Bottom of the lowest band, from local energies, in an orthorhombic lattice with space group Pcca

A particle in the infinite continuum has H = −∇² + V, where

V = −1.5 C₁ + 2 C₂ + C₃
C₁ = cos y
C₂ = cos x sin y sin z
C₃ = sin 2x sin y cos z

The coordinates are the phases bᵢ·r of the cell's reciprocal basis, so ∇² = ∂x² + 1.5∂y² + 2∂z², with energies in units of ħ²b₁²/2m. Reciprocal vectors G = (h, j, l) have integer entries, and |G|² = h² + 1.5j² + 2l². Bound the least energy E₀, which is measured from V's mean.

Bounds are rounded outwards (lower ones down, upper ones up). Percentages come from the printed numbers.

Term by term V ≥ −(1.5×1 + 2×1 + 1×1) = −4.5, and subdividing the cell proves V ≥ v = −2.51. To improve on E₀ ≥ −2.51, write H = (∇ + ∇S)†·(∇ + ∇S) + ε, with S real and periodic. Here ε = V + ∇²S − |∇S|² is the local energy of exp(−S). The first term is nonnegative and annihilates exp(−S), so min ε ≤ E₀ ≤ max ε (Barta).

Build S from C₁, C₂ and C₃. Each symmetrized wave C below has −∇²C = tC, so its coefficient in ∇Cᵢ·∇Cⱼ is that in CᵢCⱼ times (tᵢ + tⱼ − t)/2.

wave | t | size at most
C₁ | 1.5 | 1
C₂ | 4.5 | 1
C₃ | 7.5 | 1
C₄ = cos 2x | 4 | 1
C₅ = cos 2y | 6 | 1
C₆ = cos 2z | 8 | 1
C₇ = cos x sin 2y sin z | 9 | 1
C₈ = sin x sin 2z | 9 | 1
C₉ = cos 2x cos 2y | 10 | 1
C₁₀ = sin 2x sin 2y cos z | 12 | 1
C₁₁ = cos 2x cos 2z | 12 | 1
C₁₂ = cos 2y cos 2z | 14 | 1
C₁₃ = sin x cos 2y sin 2z | 15 | 1
C₁₄ = cos 4x | 16 | 1
C₁₅ = sin 3x sin 2z | 17 | 1
C₁₆ = cos 2x cos 2y cos 2z | 18 | 1
C₁₇ = cos 4x cos 2y | 22 | 1
C₁₈ = sin 3x cos 2y sin 2z | 23 | 1
C₁₉ = cos 4x cos 2z | 24 | 1
C₂₀ = cos 4x cos 2y cos 2z | 30 | 1

C₁² = 1/2 + (1/2) C₅, so |∇C₁|² = 3/4 − (3/4) C₅
C₁C₂ = (1/2) C₇, so ∇C₁·∇C₂ = −(3/4) C₇
C₁C₃ = (1/2) C₁₀, so ∇C₁·∇C₃ = −(3/4) C₁₀
C₂² = 1/8 + (1/8) C₄ − (1/8) C₅ − (1/8) C₆ − (1/8) C₉ − (1/8) C₁₁ + (1/8) C₁₂ + (1/8) C₁₆, so |∇C₂|² = 9/16 + (5/16) C₄ − (3/16) C₅ − (1/16) C₆ + (1/16) C₉ + (3/16) C₁₁ − (5/16) C₁₂ − (9/16) C₁₆
C₂C₃ = (1/8) C₈ − (1/8) C₁₃ + (1/8) C₁₅ − (1/8) C₁₈, so ∇C₂·∇C₃ = (3/16) C₈ + (3/16) C₁₃ − (5/16) C₁₅ + (11/16) C₁₈
C₃² = 1/8 − (1/8) C₅ + (1/8) C₆ − (1/8) C₁₂ − (1/8) C₁₄ + (1/8) C₁₇ − (1/8) C₁₉ + (1/8) C₂₀, so |∇C₃|² = 15/16 − (9/16) C₅ + (7/16) C₆ − (1/16) C₁₂ + (1/16) C₁₄ − (7/16) C₁₇ + (9/16) C₁₉ − (15/16) C₂₀

For S = s₁C₁ + s₂C₂ + s₃C₃, ε has mean −0.75 s₁² − 0.5625 s₂² − 0.9375 s₃², and its terms include C₁ times −1.5 − 1.5 s₁, C₂ times 2 − 4.5 s₂ and C₃ times 1 − 7.5 s₃.

The coefficients −1, 4/9 and 2/15 would make ∇²S cancel V. Tuned for a term-by-term estimate, S = −0.22 C₁ + 0.44 C₂ + 0.13 C₃ gives
ε = −0.16104375 − 1.17 C₁ + 0.02 C₂ + 0.025 C₃ − 0.0605 C₄ + 0.08210625 C₅ + 0.00470625 C₆ − 0.1452 C₇ − 0.02145 C₈ − 0.0121 C₉ − 0.0429 C₁₀ − 0.0363 C₁₁ + 0.06155625 C₁₂ − 0.02145 C₁₃ − 0.00105625 C₁₄ + 0.03575 C₁₅ + 0.1089 C₁₆ + 0.00739375 C₁₇ − 0.07865 C₁₈ − 0.00950625 C₁₉ + 0.01584375 C₂₀.
The waves add up to at most 1.9604 in size, so E₀ ≥ −2.122.

Tuned for the true minimum, S = −0.52 C₁ + 0.35 C₂ + 0.11 C₃ gives
ε = −0.28305 − 0.72 C₁ + 0.425 C₂ + 0.175 C₃ − 0.03828125 C₄ + 0.232575 C₅ + 0.0023625 C₆ − 0.273 C₇ − 0.0144375 C₈ − 0.00765625 C₉ − 0.0858 C₁₀ − 0.02296875 C₁₁ + 0.0390375 C₁₂ − 0.0144375 C₁₃ − 0.00075625 C₁₄ + 0.0240625 C₁₅ + 0.06890625 C₁₆ + 0.00529375 C₁₇ − 0.0529375 C₁₈ − 0.00680625 C₁₉ + 0.01134375 C₂₀.
At (0, 0, π/2), ε ≈ −0.904, and subdivision proves −0.921 ≤ ε ≤ 0.84 everywhere.

Since min ε is concave in S, it can be maximized numerically, and then proved by subdivision. The listed waves join S in order of their terms' sizes in the last ε above. The shortfall is measured from the upper end of −0.6633 ≤ E₀ ≤ −0.6632, which Ritz's method and a Schur complement give in 481 fully symmetric functions (the ground state is positive, so it has that symmetry).

waves in S | rounded coefficients of C₁, C₂, C₃ | E₀ ≥ | relative shortfall | time
C₁, C₂ and C₃ | −0.52, 0.35, 0.11 | −0.920 | 39% | 0.1 s
+ C₅, C₇ | −0.65, 0.37, 0.12 | −0.865 | 30% | 0.3 s
+ C₁₀, C₁₆, C₁₈ | −0.67, 0.39, 0.12 | −0.780 | 18% | 3.6 s
+ C₄, C₈, C₁₁, C₁₂, C₁₅ | −0.69, 0.41, 0.12 | −0.728 | 9.8% | 0.5 s
+ C₆, C₉, C₁₃, C₁₄, C₁₇, C₁₉, C₂₀ | −0.69, 0.40, 0.13 | −0.718 | 8.3% | 0.7 s
+ 20 more from the previous row's ε | −0.79, 0.43, 0.13 | −0.677 | 2.1% | 1.4 s

Add one wave to C₁, C₂ and C₃ and optimize again, for six of the 17 others. C₅ with a rounded coefficient of 0.015 gives E₀ ≥ −0.895 (removing 9.7% of the shortfall), C₁₂ with 0.0034 gives −0.894 (10%) and C₁₆ with 0.0035 gives −0.892 (11%). C₇, C₁₀ and C₁₈ each remove little or nothing.

Second-order perturbation theory gives −1.5²×(1/2)/1.5 − 2²×(1/8)/4.5 − 1²×(1/8)/7.5 ≈ −0.8778, which is provably too low, by about 32% of |E₀|.